Anisotropic three-photon Rabi model with a Stark term and a Kerr term: bounds on ⟨σz⟩

A doublet (σz = ±1, σ₊ = σ₋† = |↑⟩⟨↓|) couples to an untruncated oscillator a. In units of a's quantum,
H = a†a + 0.5σz − 0.25σz a†a + 0.05a†²a² + 0.1(a³σ₊ + a†³σ₋) + 0.2(a†³σ₊ + a³σ₋).
Enclose ⟨σz⟩ in the lowest of the states that H connects to |0,↑⟩ (no quanta).

Bounds are rounded outwards (lower ones down, upper ones up), and pivots are rounded down. Widths come from the printed numbers.

a³σ₋ annihilates |0,↑⟩, and a†³σ₋ and a†³σ₊ alternately generate |0,↑⟩, |3,↓⟩, |6,↑⟩, |9,↓⟩, |12,↑⟩, …. In this chain d(n) = ⟨n|H|n⟩ and β(n) = ⟨n−1|H|n⟩², counting sites from 0.
|6j,↑⟩: d(2j) = 6j + 0.5 − 0.25(6j) + 0.05(6j)(6j−1) = 1.8j² + 4.2j + 0.5, β(2j) = 0.04(6j)(6j−1)(6j−2).
|6j+3,↓⟩: d(2j+1) = (6j+3) − 0.5 + 0.25(6j+3) + 0.05(6j+3)(6j+2) = 1.8j² + 9j + 3.55, β(2j+1) = 0.01(6j+3)(6j+2)(6j+1).
Thus d = 0.5, 3.55, 6.5, 14.35, 16.1, 28.75, 29.3, 46.75, … and β = 0, 0.06, 4.8, 5.04, 52.8, 27.3, 195.84, 79.8, ….

The lowest state is a trial state for H + εσz, whose lowest level therefore obeys E(ε) ≤ E(0) + ε⟨σz⟩. So E(0) is needed from above, and E(±ε) from below. The state ψ = (200, −22, 9, −2, 1) has Σψ² = 40570 and Σdψ² = 20000 + 1718.2 + 526.5 + 57.4 + 16.1 = 22318.2, and the links subtract 2(4400√0.06 + 198√4.8 + 18√5.04 + 2√52.8) ≥ 3133, so ⟨H⟩ ≤ (22318.2 − 3133)/40570 ≤ 0.4729. Its own value of σz, (40000 − 484 + 81 − 4 + 1)/40570 ≈ 0.976, is no bound.

For ε = 0.05, d(2j) = 1.8j² + 4.2j + 0.55 and d(2j+1) = 1.8j² + 9j + 3.5. For any weight q > 0, a link can lower the energy by at most qψ(n)² + (β/q)ψ(n−1)², by a completed square. So H ≥ diag R, with R(n) = d(n) − q(n) − β(n+1)/q(n+1) and q(0) = 0. The weights q(2j) = 0.05(6j)(6j−1) and q(2j+1) = 0.05(6j+3)(6j+2) give
R(2j) = 1.8j² + 4.2j + 0.55 − 0.05(6j)(6j−1) − 0.2(6j+1) = 3.3j + 0.35,
R(2j+1) = 1.8j² + 9j + 3.5 − 0.05(6j+3)(6j+2) − 0.8(6j+4) = 2.7j.
Beyond site 4, R(n) ≥ R(5) = 5.4 ≥ x = 0.5214, so there the pivots of H − x, eliminated inwards by p(n) = d(n) − x − β(n+1)/p(n+1), are at least q(n). From q(5) = 10.5, rounding down:
p(4): 15.6286 − 27.3/10.5 → 13.0286
p(3): 13.7786 − 52.8/13.0286 → 9.7259
p(2): 6.0286 − 5.04/9.7259 → 5.5103
p(1): 2.9786 − 4.8/5.5103 → 2.1075
p(0): 0.0286 − 0.06/2.1075 → 0.0001
All are positive, so E(0.05) ≥ 0.5214.

For ε = −0.05, d(2j) = 1.8j² + 4.2j + 0.45 and d(2j+1) = 1.8j² + 9j + 3.6. The same q gives R(2j) = 3.3j + 0.25 and R(2j+1) = 2.7j + 0.1. Beyond site 4, R(n) ≥ R(5) = 5.5 ≥ x = 0.4238, and from q(5) = 10.5:
p(4): 15.6262 − 27.3/10.5 → 13.0262
p(3): 13.9762 − 52.8/13.0262 → 9.9228
p(2): 6.0262 − 5.04/9.9228 → 5.5182
p(1): 3.1762 − 4.8/5.5182 → 2.3063
p(0): 0.0262 − 0.06/2.3063 → 0.0001
So E(−0.05) ≥ 0.4238.

Hence ⟨σz⟩ ≥ (0.5214 − 0.4729)/0.05 = 0.97 and ⟨σz⟩ ≤ (0.4729 − 0.4238)/0.05 = 0.982. With more digits in the energies:
last site kept | ε | lower | upper | width/range of σz
2 | ±0.1 | 0.938 | 1.005 | 0.034
2 | ±0.01 | 0.66 | 1.28 | 0.31
2 | ±0.001 | −2.09 | 4.03 | 3.1
4 | ±0.1 | 0.9724 | 0.9782 | 0.0029
4 | ±0.01 | 0.969 | 0.982 | 0.0065
4 | ±0.001 | 0.91 | 1.04 | 0.065
10 | ±0.1 | 0.9732 | 0.9776 | 0.0022
10 | ±0.01 | 0.97536 | 0.97580 | 2.2e-4
10 | ±0.001 | 0.975558 | 0.975604 | 2.3e-5

The curvature −E″(0) ≈ 0.043 adds about 0.043|ε| to the width at small ε, while errors in the energies are divided by |ε|. From the row with last site 10 and ε = ±0.001, 0.975558 ≤ ⟨σz⟩ ≤ 0.975604.